Bounds on the spin states of ions of spin 1/2 and 3/2 joined by a ligand at 135°

The cluster has six orbitals and eight electrons, with model parameters in eV:
- ion A: orbital d₁ at ε = −4; U = 8
- ligand L: orbitals x and y at ε = −8; U = 4, J = 0.8
- ion B: orbitals d₁, d₂ and d₃ at ε = −16; U = 8, J = 1
Each atom has Σ εᵢnᵢ + U Σ nᵢ↑nᵢ↓, plus Kanamori's (U − 5J/2)nᵢnⱼ − 2J Sᵢ·Sⱼ + J(c†ᵢ↑c†ᵢ↓cⱼ↓cⱼ↑ + h.c.) for each pair of its orbitals. The hopping −t Σσ (c†ᵢσ cⱼσ + h.c.) has t = 0.74 for A(d₁)–L(x); t = −0.74 for B(d₁)–L(x); t = 0.31 for A(d₁)–L(y) and B(d₁)–L(y).

E(S) is this finite model's lowest energy with total spin S, measured from −53 eV, the rounded minimum without hopping. Which spin is lowest, and how much of the Hilbert space does a proof need?

Bounds are rounded outwards (lower ones down, upper ones up, after a tiny safety margin that can shift even round values). Differences and percentages come from the printed numbers.

Write n(s) for an atom with n electrons and spin s. The atomic multiplets used below are
- A: 0(0) at 0; 1(1/2) at −4; 2(0) at 0
- L: 2(1) at −14.4; 2(0) at −12.8 and −11.2; 3(1/2) at −16; 4(0) at −16
- B: 2(1) at −27; 3(3/2) at −33; 3(1/2) at −30; 4(1) at −29; 4(0) at −27

Sort the states of spin S into classes by the multiplet on each atom. If a state's parts have lengths xₖ, then ⟨H⟩ ≥ Σ fₖxₖ² − 2Σ τₖₗxₖxₗ, where fₖ is class k's atomic energy and τₖₗ, for l < k, is the norm of the hopping between two classes. So this comparison matrix's lowest eigenvalue bounds E(S) from below. H also conserves the parity of the electron count in each of {A(d₁), L(x), L(y), B(d₁)}, B(d₂) and B(d₃), so each parity sector can have its own matrix, and E(S) is at least the least of their bounds. Numerically a lowest state lies in (even, odd, odd) for S = 1 and 2. There the matrix has 12 classes for S = 1 and four classes for S = 2.

class | A L B | f | τ to earlier rows, S = 1 | τ to earlier rows, S = 2 | x² at the bound, S = 1 | true weight
1 | 1(1/2) 4(0) 3(3/2) | 0 | – | – | 0.914 | 0.929
2 | 1(1/2) 4(0) 3(1/2) | 3 | – | no such state | 0.003 | <10⁻⁵
3 | 1(1/2) 3(1/2) 4(1) | 4 | 0.802 to 1, 0.802 to 2 | 0.802 to 1 | 0.043 | 0.035
4 | 2(0) 3(1/2) 3(3/2) | 4 | 0.802 to 1 | 0.802 to 1 | 0.037 | 0.035
5 | 1(1/2) 3(1/2) 4(0) | 6 | 0.802 to 2 | no such state | 0.00005 | <10⁻⁵
6 | 2(0) 3(1/2) 3(1/2) | 7 | 0.802 to 2 | no such state | 0.0002 | <10⁻⁵
7 | 0(0) 4(0) 4(1) | 8 | 1.13 to 3 | no such state | 0.0008 | 0.0002
8 | 2(0) 2(1) 4(1) | 9.6 | 0.802 to 3, 0.463 to 4, 0.655 to 6 | 0.802 to 3, 0.802 to 4 | 0.0007 | 0.0002
9 | 2(0) 4(0) 2(1) | 10 | 0.926 to 4, 0.655 to 6 | no such state | 0.0003 | 0.0001
10 | 2(0) 2(0) 4(1) | 11.2 | 0.802 to 3, 0.655 to 4, 0.463 to 6 | no such state | 0.0007 | 0.0005
11 | 2(0) 2(1) 4(0) | 11.6 | 0.802 to 5, 0.802 to 6 | no such state | <10⁻⁵ | <10⁻⁵
12 | 2(0) 2(0) 4(1) | 12.8 | 0.802 to 3, 0.655 to 4, 0.463 to 6 | no such state | 0.0005 | 0.0002

With their entries unrounded, the matrices' lowest eigenvalues are at least −0.3352 and −0.3082. Next, keep all states below a cut in f. Alone they give an upper bound. Keeping their coupling to the rest, whose own block is replaced by floors from its comparison matrix, gives a lower bound. For S = 1 the cuts keep 1, 23, 57 and 81 of 105 states. The last row is a verified diagonalization, and the others took 0.2 s in all.

method | E(1) | E(2)
classes by charge alone | ≥ −0.4795 | ≥ −0.3097
classes by multiplet | ≥ −0.3455 | ≥ −0.3097
classes by multiplet and parity | ≥ −0.3352 | ≥ −0.3082
cut at 1 eV | [−0.336, 0.001] | [−0.309, 0.001]
cut at 6 eV | [−0.3221, −0.2994] | [−0.3039, −0.2994]
cut at 10 eV | [−0.3115, −0.3026] | [−0.3039, −0.3038]
cut at 16 eV | [−0.3115, −0.3114] | [−0.3039, −0.3038]
all states | [−0.31147, −0.31146] | [−0.30386, −0.30385]

For S = 1 the multiplet bound in the sector shown misses the last row's upper end by 0.02374 eV, or 7.6% of |E(1)|, which measures the gain from hopping. Making the true state's couplings between classes all negative changes nothing, so the slack comes from its parts not attaining the norms and floors. The ground state is a triplet, as the same diagonalization puts the spins not shown at or above 2.401 eV, and the quintet is 7.60 to 7.62 meV higher. Given its upper bound, the rows down to classes by charge alone already exclude the other spin shown.

With every hopping scaled, the bound by multiplet and parity and a numerical eigenvector give these brackets.

factor | E(1) | E(2) | width/|E(1)|
0.25 | [−0.02017, −0.02007] | [−0.02006, −0.02003] | 0.50%
0.5 | [−0.0814, −0.0797] | [−0.07955, −0.07922] | 2.1%
1.5 | [−0.787, −0.676] | [−0.662, −0.644] | 16%
2 | [−1.456, −1.154] | [−1.112, −1.069] | 26%